How a potential on C6 polarizes the rest of 1,4-dioxin

1,4-Dioxin, C₄H₄O₂, is the planar ring O–CH–CH–O–CH–CH, numbered 1 to 6 in that order. The ring atoms lie on a circle in the yz plane, with z pointing from its centre to O1 and numbers increasing from +z towards +y, and outside bonds are radial. Its bonds, and their symmetric copies, are O1–C2 = 1.37, C2–C3 = 1.34 and C–H = 1.09 Å. Ĥ is the Coulomb Hamiltonian of 8 π electrons (36 more are frozen) in 6 orbitals: π₁² π₂² π₃² π₄² of Hartree–Fock (RHF) in cc-pVDZ, and the 2 virtual π combinations closest to the STO-3G space. Its rounded integrals define a finite-basis problem, not the continuum one. Energies are in Eh, with totals counted from E(RHF) = −303.454 Eh. The Fock levels are π₁ −0.643 (30% each on O1 and O4), π₂ −0.576 (43% each on O1 and O4), π₃ −0.397, π₄ −0.287 (20% each on O1 and O4), π₅ 0.248 and π₆ 0.340. Percentages are uncertified weights of orbitals on atoms and, below, of vectors in excitations i → a of the RHF determinant (only the largest are listed).

ψ is the lowest of 33 ¹Ag states (in D₂h), with energy E₀. Let O_b be the number of π electrons on atom b, in Löwdin-orthogonalized projections of the valence STO-3G functions. Adding −εO_a to Ĥ, where a is C6, changes ⟨O_b⟩ by εR_b to first order. Bound R_b, first when b is C3. Bounds are rounded outwards. Widths are taken from the printed bounds; other table entries, intermediate steps and diagnostics use unrounded values.

As an exception, the self-response's ratio to the uncoupled one comes from the printed numbers. Its range is rounded outwards.

R_b = 2⟨f|K⁻¹|g⟩, where K = Ĥ − E₀, and f and g are the parts of O_aψ and O_bψ orthogonal to ψ. An untimed diagonalization, then verified, supplies ψ and the gap in K ⪰ Δ for each symmetry in which f has a part:
symmetry | states | lowest state | Δ | f consists of | ‖f‖ | ‖g‖ | ⟨f, g⟩
¹Ag | 32 | 44% π₄² → π₅² | 0.397 | 92% π₂ → π₆ | 0.118 | 0.118 | 0.0139
¹B₃g | 24 | 94% π₄ → π₅ | 0.311 | 46% π₃ → π₆ and 30% π₄ → π₅ | 0.3958 | 0.3958 | 0.1567
¹B₁u | 24 | 72% π₄ → π₆ | 0.443 | 50% π₃ → π₅ and 23% π₄ → π₆ | 0.3856 | 0.3856 | −0.1487
¹B₂u | 24 | 88% π₂ → π₅ | 0.548 | 92% π₂ → π₅ | 0.1271 | 0.1271 | −0.0162

For any x and y, with residuals r = f − Kx and s = g − Ky, J = ⟨f, y⟩ + ⟨x, s⟩ is off by ⟨r|K⁻¹|s⟩. As ‖2K⁻¹ − 1/Δ‖ ≤ 1/Δ, R_b lies in 2J + (⟨r, s⟩ ± ‖r‖‖s‖)/Δ, summed over symmetries (Barnsley–Robinson). With x = y = 0 this is (0.01392 ± 0.1180×0.1180)/0.397 + (0.1567 ± 0.3958×0.3958)/0.311 + (−0.1487 ± 0.3856×0.3856)/0.443 + (−0.01616 ± 0.1271×0.1271)/0.548 ≈ [−0.74, 1.08]. Taking x = f/ω, with f's mean excitation energy ω = 0.640, 0.520, 0.545 and 0.555, and y likewise, gives 0.0426 + (0.0002115 ± 0.01454×0.01454)/0.397 + (0.009028 ± 0.09502×0.09502)/0.311 + (−0.004999 ± 0.07071×0.07071)/0.443 + (−0.0001851 ± 0.01361×0.01361)/0.548 ≈ [0.019, 0.102]. Later rows make J stationary in larger spaces: the span of O_cψ over all atoms c, or excitations of the determinant. Widths are relative to the uncertified R_b = 0.0753.
x and y | dimension | ms | 2J | centre shift | ± | R_b | relative width | R_a
x = y = 0 | 0 | 2 | 0 | 0.174 | 0.904 | [−0.74, 1.08] | 2420% | [0.00, 1.81]
x ∝ f, y ∝ g | 4 | 2 | 0.0426 | 0.0179 | 0.0412 | [0.019, 0.102] | 110% | [1.249, 1.333]
span of all O_cψ | 5 | 4 | 0.0331 | 0.0259 | 0.0332 | [0.025, 0.093] | 90% | [1.259, 1.326]
singles | 8 | 3 | 0.101 | 0.001 | 0.202 | [−0.10, 0.31] | 544% | [1.18, 1.59]
up to doubles | 44 | 3 | 0.1 | −0.003 | 0.177 | [−0.09, 0.28] | 491% | [1.20, 1.56]
up to triples | 84 | 3 | 0.07526 | 0.00049 | 0.00272 | [0.0730, 0.0785] | 7.3% | [1.3101, 1.3157]

2J is no bound off the diagonal: it is too high in the row 'singles' and too low in 'x ∝ f, y ∝ g'. Pooling the symmetries, with one gap and total norms, would make the doubles' interval 1.2 times as wide. The 5 vectors made from the correlated ψ give an interval 5.4 times narrower than the 44 excitations of the determinant.

For all atoms, beside the uncertified sum over uncoupled RHF orbitals:
b | bonds from C6 | ⟨f, g⟩ | uncoupled | x ∝ f, y ∝ g | span of all O_cψ | up to triples | first of all the trial spaces to fix the sign
C6 | 0 | 0.3354 | 1.446 | [1.249, 1.333] | [1.259, 1.326] | [1.3101, 1.3157] | x ∝ f, y ∝ g
O1 | 1 | −0.0403 | −0.014 | [−0.108, −0.085] | [−0.100, −0.088] | [−0.0986, −0.0938] | x ∝ f, y ∝ g
C5 | 1 | −0.2753 | −1.306 | [−1.127, −1.044] | [−1.121, −1.053] | [−1.1097, −1.1041] | x ∝ f, y ∝ g
C2 | 2 | −0.0102 | −0.012 | [−0.131, −0.048] | [−0.122, −0.054] | [−0.1077, −0.1021] | x ∝ f, y ∝ g
O4 | 2 | −0.0154 | −0.109 | [−0.091, −0.068] | [−0.088, −0.076] | [−0.0831, −0.0782] | x ∝ f, y ∝ g
C3 | 3 | 0.0058 | −0.005 | [0.019, 0.102] | [0.025, 0.093] | [0.0730, 0.0785] | x ∝ f, y ∝ g

Alternation of the sign with the number of bonds provably fails at C2, O4 and C3. The uncoupled estimate has the wrong sign at C3. By the best bounds on R_a, the self-response is 0.90 to 0.91 times the uncoupled one.